Density-matrix bounds for the pentadienyl cation (C₅H₇⁺) as the C1–C2 bond stretches, (8e, 8o)

The model geometry is planar C2v, with these bond lengths in Å: C1–C2, C4–C5 1.36; C2–C3, C3–C4 1.40; C1–H1, C5–H7 1.08; C1–H2, C5–H6 1.08; C2–H3, C4–H5 1.08; C3–H4 1.09. Angles: C4–C3–C2 124°, C1–C2–C3 122°, H3–C2–C3 118°, H1–C1–C2 121°, H2–C1–C2 122°. Dihedrals: C4–C3–C2–C1 180°, H1–C1–C2–C3 180°. From there C1–C2 is set to r = 1.2, 1.36, 1.6, 2, 2.3, 2.7 and 3.4 Å, the pieces moving rigidly. At each point H is the Coulomb Hamiltonian of 8 electrons in the 8 natural orbitals of a ¹A′ CASSCF/6-31G solution, with 14 inner orbitals (13 a′, 1 a″) kept full. This finite model is defined by its integrals in double precision, and its lower bounds say nothing about the continuum.

Orbitals at 1.36 Å (Cs labels; main atomic weights):
1 (a′): σ(C–C, C–H); C1 2s 47%, C2 2p 27%
2 (a′): σ(C1–H1, C1–H2); C1 2p 58%, H1 1s 23%
3 (a′): σ(C–C, C–H); C1 2p 50%, H2 1s 15%, C2 2p 14%
4 (a″): π(C1–C2, C2–C3); C2 2p 50%, C1 2p 37%
5 (a″): π*(C1–C2); C1 2p 62%, C2 2p 30%
6 (a′): σ*(C–C, C–H); C1 2s 43%, H2 1s 23%, H1 1s 22%
7 (a′): σ*(C1–H1, C1–H2); C1 2p 38%, H2 1s 29%
8 (a′): σ*(C1–C2); C1 2p 40%, C2 2p 22%, C2 2s 19%

E(r) is H's lowest singlet eigenvalue, in millihartree (mEh) from −193.042 hartree. The correlation energy will mean its depth below the restricted Hartree–Fock solution of H that is reached from Φ, the closed-shell determinant of these orbitals with most weight in that state. How do the lower bounds hold up along this path, and do MP2 or coupled cluster fall below them?

Energy bounds are rounded outwards (lower ones down, upper ones up), and MP2, CCSD and CCSD(T) energies towards E. The bounds' gaps, and the percentages that follow, come from the printed numbers.

⟨H⟩ is linear in the one- and two-electron density matrices (the moments), so its minimum under conditions that every state obeys is a lower bound, here certified in interval arithmetic. The minimizing moments are called the optimum. With annihilators a, occupations n = a†a and their total N, ⟨B†B⟩ ≥ 0 for any linear combination B of monomials aa (D), a†a† (Q) or a†a (G). For aaa (T1) or a†aa (T2), the three-electron terms cancel in ⟨B†B + BB†⟩ ≥ 0. The moments are spin-invariant, and obey the sum rules ⟨X(N − 8)⟩ = ⟨XS_z⟩ = 0 for X = 1 or a†a.

Full CI gives the trial state Ψ (¹A′), which is numerically exact, so the gaps below are the lower bounds' own slack.
r | natural occupations | weight of Φ | correlation energy | E ≤
1.2 Å | 1.99 1.98 1.98 1.95 0.05 0.02 0.02 0.01 | 0.95 | 86.6 | −54.354
1.36 Å | 1.98 1.98 1.98 1.93 0.07 0.02 0.02 0.02 | 0.94 | 96.2 | −97.593
1.6 Å | 1.98 1.98 1.96 1.89 0.11 0.04 0.02 0.02 | 0.91 | 111 | −66.445
2 Å | 1.98 1.98 1.91 1.79 0.22 0.10 0.02 0.02 | 0.83 | 130 | 34.870
2.3 Å | 1.98 1.97 1.81 1.59 0.41 0.19 0.02 0.02 | 0.71 | 136 | 95.35
2.7 Å | 1.98 1.97 1.57 1.24 0.76 0.43 0.02 0.02 | 0.46 | 149 | 139.71
3.4 Å | 1.98 1.97 1.21 1.05 0.95 0.79 0.02 0.02 | 0.25 | 182 | 160.500

Lower bounds, with each gap as a share of the correlation energy:
r | DQ | DQG | DQG+T1 | DQG+T1+T2
1.2 Å | −413 (414%) | −69.27 (17%) | −57.72 (3.9%) | −54.612 (0.30%)
1.36 Å | −506 (425%) | −114.86 (18%) | −101.71 (4.3%) | −97.955 (0.38%)
1.6 Å | −547 (433%) | −86.31 (18%) | −72.08 (5.1%) | −67.098 (0.59%)
2 Å | −616 (501%) | 10.3 (19%) | 25.84 (6.9%) | 32.940 (1.5%)
2.3 Å | −686 (575%) | 68.5 (20%) | 84.40 (8.1%) | 92.20 (2.3%)
2.7 Å | −736 (588%) | 114.0 (17%) | 128.89 (7.3%) | 136.73 (2.0%)
3.4 Å | −810 (533%) | 138.4 (12%) | 152.14 (4.6%) | 158.526 (1.1%)
mean seconds | 0.1 | 0.2 | 0.5 | 4.2

Next is the DQG optimum, uncertified. An eigenvalue is the least value of a condition's mean square over B with coefficients of norm 1 (– if above −10⁻⁵).
r | DQG gap | largest difference from Ψ's occupations | T1 eigenvalue | T2 eigenvalue | gap closed by T1
1.2 Å | 14.916 | 0.0066 | −0.0063 | −0.011 | 77%
1.36 Å | 17.267 | 0.0084 | −0.0083 | −0.013 | 76%
1.6 Å | 19.865 | 0.012 | −0.011 | −0.015 | 72%
2 Å | 24.57 | 0.017 | −0.017 | −0.024 | 63%
2.3 Å | 26.85 | 0.044 | −0.023 | −0.034 | 59%
2.7 Å | 25.71 | 0.077 | −0.039 | −0.070 | 58%
3.4 Å | 22.1 | 0.088 | −0.034 | −0.059 | 62%

At 1.36 Å, Ψ has the leading weights |22220000⟩ 0.938, |22202000⟩ 0.025, |22111001⟩ 0.0055 (digits are occupations of that point's natural orbitals, in order). The DQG optimum violates T1, for example on orbitals 1 [σ(C–C, C–H)], 4 [π(C1–C2, C2–C3)], 5 [π*(C1–C2)], 6 [σ*(C–C, C–H)] and 7 [σ*(C1–H1, C1–H2)]. Take B₁ = a₇↓a₆↑a₄↑ and B₂ = a₇↓a₅↑a₁↑ (braces are anticommutators).
rounded mean of | Ψ | DQG
{B₁†, B₁} = n₄↑n₆↑n₇↓ + (1−n₄↑)(1−n₆↑)(1−n₇↓) = 1 − n₄↑ − n₆↑ − n₇↓ + n₄↑n₆↑ + n₄↑n₇↓ + n₆↑n₇↓ | 0.0340 | 0.0378
{B₂†, B₂} = n₁↑n₅↑n₇↓ + (1−n₁↑)(1−n₅↑)(1−n₇↓) | 0.0061 | −0.0006
{B₁†, B₂} = [n₇↓ + (1−n₇↓)]a†₄↑a†₆↑a₅↑a₁↑ = a†₄↑a†₆↑a₅↑a₁↑ | 0.0086 | 0.0107
The last column's −0.0006 for B₂ is already impossible, and the cross term makes it worse. For B = B₁ − 3B₂, ⟨B†B + BB†⟩ = 0.0378 − 9×0.0006 − 6×0.0107 = −0.0318, against 0.0373 in Ψ. Alone, this 2×2 block gives E ≥ −114.65, closing 1.2% of the gap.

That optimum also violates T2, for example on orbitals 1 [σ(C–C, C–H)], 4 [π(C1–C2, C2–C3)] and 7 [σ*(C1–H1, C1–H2)]. Take B₁ = a†₁↓a₇↓a₄↑ and B₂ = a†₄↓a₇↓a₁↑.
rounded mean of | Ψ | DQG
{B₁†, B₁} = (1−n₁↓)n₄↑n₇↓ + n₁↓(1−n₄↑)(1−n₇↓) = n₁↓ − n₁↓n₄↑ − n₁↓n₇↓ + n₄↑n₇↓ | 0.0302 | 0.0348
{B₂†, B₂} = n₁↑(1−n₄↓)n₇↓ + (1−n₁↑)n₄↓(1−n₇↓) | 0.0051 | 0.0002
{B₁†, B₂} = −[n₇↓ + (1−n₇↓)]a†₄↑a†₄↓a₁↓a₁↑ = −a†₄↑a†₄↓a₁↓a₁↑ | −0.0048 | −0.0086
In the last column the cross term's size exceeds the Cauchy–Schwarz limit √(0.0348×0.0002) = 0.0026. For B = B₁ + 3B₂, ⟨B†B + BB†⟩ = 0.0348 + 9×0.0002 − 6×0.0086 = −0.0150, against 0.0473 in Ψ. Alone, this 2×2 block gives E ≥ −114.83, closing 0.2% of the gap.

At 2.3 Å, where the DQG gap is largest in mEh, Ψ has the leading weights |22220000⟩ 0.707, |22202000⟩ 0.145, |22111100⟩ 0.054. The DQG optimum violates T1, for example on orbitals 3 [σ(C1–C2)], 4 [π(C1–C2, C2–C3)] and 6 [σ*(C1–C2)]. Take B₁ = a₆↑a₄↓a₃↑ and B₂ = a₆↓a₄↑a₃↑.
rounded mean of | Ψ | DQG
{B₁†, B₁} = n₃↑n₄↓n₆↑ + (1−n₃↑)(1−n₄↓)(1−n₆↑) = 1 − n₃↑ − n₄↓ − n₆↑ + n₃↑n₄↓ + n₃↑n₆↑ + n₄↓n₆↑ | 0.027 | 0.009
{B₂†, B₂} = n₃↑n₄↑n₆↓ + (1−n₃↑)(1−n₄↑)(1−n₆↓) | 0.005 | 0.001
{B₁†, B₂} = [n₃↑ + (1−n₃↑)]a†₄↓a†₆↑a₆↓a₄↑ = a†₄↓a†₆↑a₆↓a₄↑ | 0.002 | 0.012
In the last column the cross term's size exceeds the Cauchy–Schwarz limit √(0.009×0.001) = 0.003. For B = B₁ − B₂, ⟨B†B + BB†⟩ = 0.009 + 0.001 − 2×0.012 = −0.014, against 0.028 in Ψ. Alone, this 2×2 block gives E ≥ 68.7, closing 0.7% of the gap.

That optimum also violates T2, for example on orbitals 4 [π(C1–C2, C2–C3)], 5 [π*(C1–C2)] and 6 [σ*(C1–C2)]. Take B₁ = a†₆↑a₅↑a₄↑ and B₂ = a†₆↓a₅↑a₄↓.
rounded mean of | Ψ | DQG
{B₁†, B₁} = n₄↑n₅↑(1−n₆↑) + (1−n₄↑)(1−n₅↑)n₆↑ = n₆↑ + n₄↑n₅↑ − n₄↑n₆↑ − n₅↑n₆↑ | 0.029 | 0.014
{B₂†, B₂} = n₄↓n₅↑(1−n₆↓) + (1−n₄↓)(1−n₅↑)n₆↓ | 0.004 | 0.000
{B₁†, B₂} = −[n₅↑ + (1−n₅↑)]a†₄↑a†₆↓a₆↑a₄↓ = −a†₄↑a†₆↓a₆↑a₄↓ | −0.002 | −0.012
In the last column B₂ has a mean square of about zero, which by Cauchy–Schwarz leaves no room for such a cross term. For B = B₁ + B₂, ⟨B†B + BB†⟩ = 0.014 + 0.000 − 2×0.012 = −0.010, against 0.029 in Ψ. Alone, this 2×2 block gives E ≥ 68.7, closing 0.7% of the gap.

At 3.4 Å, Ψ has the leading weights |22220000⟩ 0.254, |22111100⟩ 0.224, |22202000⟩ 0.223. The DQG optimum violates T1, for example on orbitals 3 [σ(C1–C2)], 4 [π(C1–C2)], 5 [π*(C1–C2)] and 6 [σ*(C1–C2)]. Take B₁ = a₆↑a₄↓a₄↑ and B₂ = a₅↑a₄↑a₃↓.
rounded mean of | Ψ | DQG
{B₁†, B₁} = n₄↑n₄↓n₆↑ + (1−n₄↑)(1−n₄↓)(1−n₆↑) = 1 − n₄↑ − n₄↓ − n₆↑ + n₄↑n₄↓ + n₄↑n₆↑ + n₄↓n₆↑ | 0.375 | 0.439
{B₂†, B₂} = n₃↓n₄↑n₅↑ + (1−n₃↓)(1−n₄↑)(1−n₅↑) | 0.154 | 0.058
{B₁†, B₂} = −[n₄↑ + (1−n₄↑)]a†₄↓a†₆↑a₅↑a₃↓ = −a†₄↓a†₆↑a₅↑a₃↓ | −0.237 | −0.180
In the last column the cross term's size exceeds the Cauchy–Schwarz limit √(0.439×0.058) = 0.160. For B = B₁ + 2B₂, ⟨B†B + BB†⟩ = 0.439 + 4×0.058 − 4×0.180 = −0.049, against 0.043 in Ψ. Alone, this 2×2 block gains next to nothing.

MP2, CCSD (iterated from the CISD amplitudes) and CCSD(T) are floating-point values for the same H, on the restricted Hartree–Fock solution that Φ relaxes to. A value below a lower bound is marked with the first rung that shows it. A – means that the method was not run, the reference being too poor, or did not converge. A ? means that the printed bounds do not decide. Unmarked values lie above E.
r | HOMO–LUMO gap (hartree) | MP2 | CCSD | CCSD(T)
1.2 Å | 0.72 | −36.0 | −53.57 | −54.160
1.36 Å | 0.59 | −76.9 | −96.26 | −97.29
1.6 Å | 0.47 | −40.7 | −63.6 | −65.95
2 Å | 0.36 | 86.3 | 43.2 | 33.51 ?
2.3 Å | 0.35 | 172.7 | 108.7 | 81.9 < DQG+T1
2.7 Å | 0.36 | 240.7 | 160.4 | 82.5 < DQG
3.4 Å | 0.30 | 302.5 | – | –
CCSD(T) is below this H's exact energy at 2.3 Å and 2.7 Å, at 2.7 Å by at least 136.73 − 82.5 = 54.23 mEh (36% of the correlation energy).

One point's lower bound and another's upper bound enclose E(3.4 Å) − E(1.36 Å), which the trial energies put at 258.093.
conditions | at least | at most | width over that
DQG | 138.4 − (−97.593) = 235.993 | 160.500 − (−114.86) = 275.36 | 15%
DQG+T1 | 152.14 − (−97.593) = 249.733 | 160.500 − (−101.71) = 262.21 | 4.8%
DQG+T1+T2 | 158.526 − (−97.593) = 256.119 | 160.500 − (−97.955) = 258.455 | 0.91%
DQG proves that 1.36 Å is the lowest of these points in this orbital space, whereas DQ cannot rule out 1.2 Å, 1.6 Å, 2 Å, 2.3 Å, 2.7 Å or 3.4 Å.